Error bounds on the occupation of 3π in cyanate

Cyanate, NCO⁻, is linear, in the order N–C–O along z. It has N–C = 1.19 Å and C–O = 1.23 Å. Ĥ is the Coulomb Hamiltonian of 16 electrons (6 more are frozen) in 11 orbitals: 4σ² 5σ² 6σ² 1π⁴ 7σ² 2π⁴ of Hartree–Fock (RHF) in aug-cc-pVDZ, and the lowest 3 of the 4 virtual combinations closest to the STO-3G space. Its rounded integrals define a finite-basis problem, not the continuum one. Energies are in mEh, with totals counted from E(RHF) = −167.236 Eh. The Fock levels are 4σ −1158 (68% on O), 5σ −945 (55% on N), 6σ −464 (80% on O), 1π −358 (54% on O), 7σ −314 (88% on N), 2π −159 (57% on N), 3π 598 (55% on C) and 8σ 806 (54% on C). Percentages are uncertified weights of orbitals on atoms and, below, of vectors in excitations i → a of the RHF determinant (only the largest are listed).

ψ is the lowest of 2377 ¹A₁ states (in C₂v), and A is the occupation of 3π, the number of electrons in that shell. Operators are projected on these states. Enclose ⟨A⟩ in ψ from the means E, a and standard deviations σ, Δ of Ĥ, A in trial states φ: the normalized Møller–Plesset wavefunctions through a given order. A sharp floor under the second level may be used. Bounds are rounded outwards. Widths are taken from the printed bounds; other table entries, intermediate steps and diagnostics use unrounded values.

As an exception, ratios quoted in the text come from the printed numbers. Bounds on sin θ are rounded up, and the worst-case cos θ down.

The one-electron matrix of A has the rounded eigenvalues 0 (×9), 1 (×2). Filling the unrounded ones from either end with 8 pairs gives A₋ = 0 ≤ A ≤ A₊ = 4. The determinant is an eigenstate of A, with Δ = 0, and its σ² = 453² is 28% 2π² → 3π², 15% 1π² → 3π² and 9.5% 6σ 1π → 3π 8σ. The second ¹A₁ level (92% 2π → 3π), rounded down, is β = 255. A verified Cholesky factorization of Ĥ − β plus a rank-one term proves that only ψ lies below it (this step needs the whole matrix, and is not timed below).

Write ψ = φ cos θ + χ sin θ, with χ ⊥ φ. Any admixture of levels above β adds to the spread of φ's energy, so (Temple, Eckart) tan θ ≤ σ/(β − E), which for order 1 is 204.1/(255 + 101.1): at worst, sin θ = 0.4973 and cos θ = 0.8675. If B ⪰ 0 has mean b in φ, Cauchy–Schwarz gives ⟨B⟩ ≥ ⟨ψ|B|φ⟩²/b ≥ (b cos θ − Δ sin θ)²/b for a positive bracket (Weinhold). Here a = 0.084 and Δ = 0.3832. For B = A the bracket is 0.084×0.8675 − 0.3832×0.4973 = −0.118, which adds nothing to A₋. For B = 4 − A the bracket is 3.916×0.8675 − 0.3832×0.4973 = 3.207, so ⟨A⟩ ≤ 4 − 3.207²/3.916 ≈ 1.38.

The same steps for each trial state, with the milliseconds taken to find it, give:
φ | dimension | ms | E | σ | a | Δ | sin θ ≤ | lower | upper
RHF | 1 | <0.1 | 0.0 | 453 | 0.000 | 0 | 0.872 | A₋ | 3.04
order 1 | 97 | 4 | −101.1 | 204 | 0.084 | 0.383 | 0.498 | A₋ | 1.38
order 2 | 1281 | 9 | −112.9 | 116 | 0.101 | 0.426 | 0.302 | A₋ | 0.70
order 3 | 2377 | 14 | −114.9 | 88.0 | 0.117 | 0.455 | 0.232 | A₋ | 0.53
order 4 | 2377 | 20 | −115.5 | 75.8 | 0.117 | 0.458 | 0.201 | A₋ | 0.46
order 6 | 2377 | 34 | −115.8 | 60.8 | 0.119 | 0.462 | 0.162 | 0.01 | 0.37
order 8 | 2377 | 49 | −116.0 | 49.4 | 0.120 | 0.462 | 0.132 | 0.02 | 0.31

The width at order 8 is 2.4 times 0.120, the distance from RHF's 0 to the uncertified true 0.120.

Diagonalization (uncertified) gives E₀ = −116.40 and ⟨A⟩ = 0.1203, and locates the slack. For some of the trial states, the table compares the bound on sin θ that an exact E₀ would allow with the true value, and then shows what the error χ is made of and how much it changes ⟨A⟩:
φ | E − E₀ | Eckart's √((E − E₀)/(β − E₀)) | true sin θ | χ | cosine of χ and (A − a)φ | linear term, sin 2θ ⟨χ, Aφ⟩ | ⟨A⟩ − a
order 1 | 15 | 0.21 | 0.096 | 34% singles | 0.28 | 0.020 | 0.036
order 2 | 3.5 | 0.098 | 0.039 | 56% doubles | 0.48 | 0.016 | 0.019
order 3 | 1.5 | 0.064 | 0.021 | 31% triples | 0.097 | 0.0019 | 0.0028
order 4 | 0.94 | 0.051 | 0.014 | 35% doubles | 0.20 | 0.0025 | 0.0030
order 6 | 0.56 | 0.039 | 0.010 | 30% triples | 0.061 | 0.00056 | 0.00080

At order 2, the bound on sin θ is 7.7 times the truth: it allows for an error only 371 above E₀, while the root-mean-square excitation is 2940.

With order 8's sin θ ≤ 0.132, other observables are bounded too:
observable | range | RHF | a | Δ | lower | upper
spatial extent, Σr² over the 16 active electrons, about the centre of nuclear charge (in a₀²) | [74.8, 119.1] | 108.3 | 107.7 | 4.74 | 105.8 | 109.1
dipole moment μ_z, Σqz over all charges q, about the centre of nuclear charge (in D) | [−33.3, 43.1] | 1.5 | 1.5 | 6.09 | −0.7 | 3.9

Varying C–O, with new orbitals, order 8 gives:
C–O | β − E | σ | sin θ ≤ | range | a | Δ | lower | upper
1.10 Å | 398 | 8.47 | 0.0213 | [0, 4] | 0.106 | 0.437 | 0.088 | 0.127
1.23 Å | 371 | 49.4 | 0.132 | [0, 4] | 0.12 | 0.462 | 0.02 | 0.31
1.40 Å | 343 | 197 | 0.499 | [0, 4] | 0.14 | 0.491 | A₋ | 1.51
1.70 Å | 316 | 142 | 0.410 | [0, 4] | 0.15 | 0.508 | A₋ | 1.17
2.00 Å | 258 | 27.0 | 0.105 | [0, 4] | 0.14 | 0.502 | 0.05 | 0.29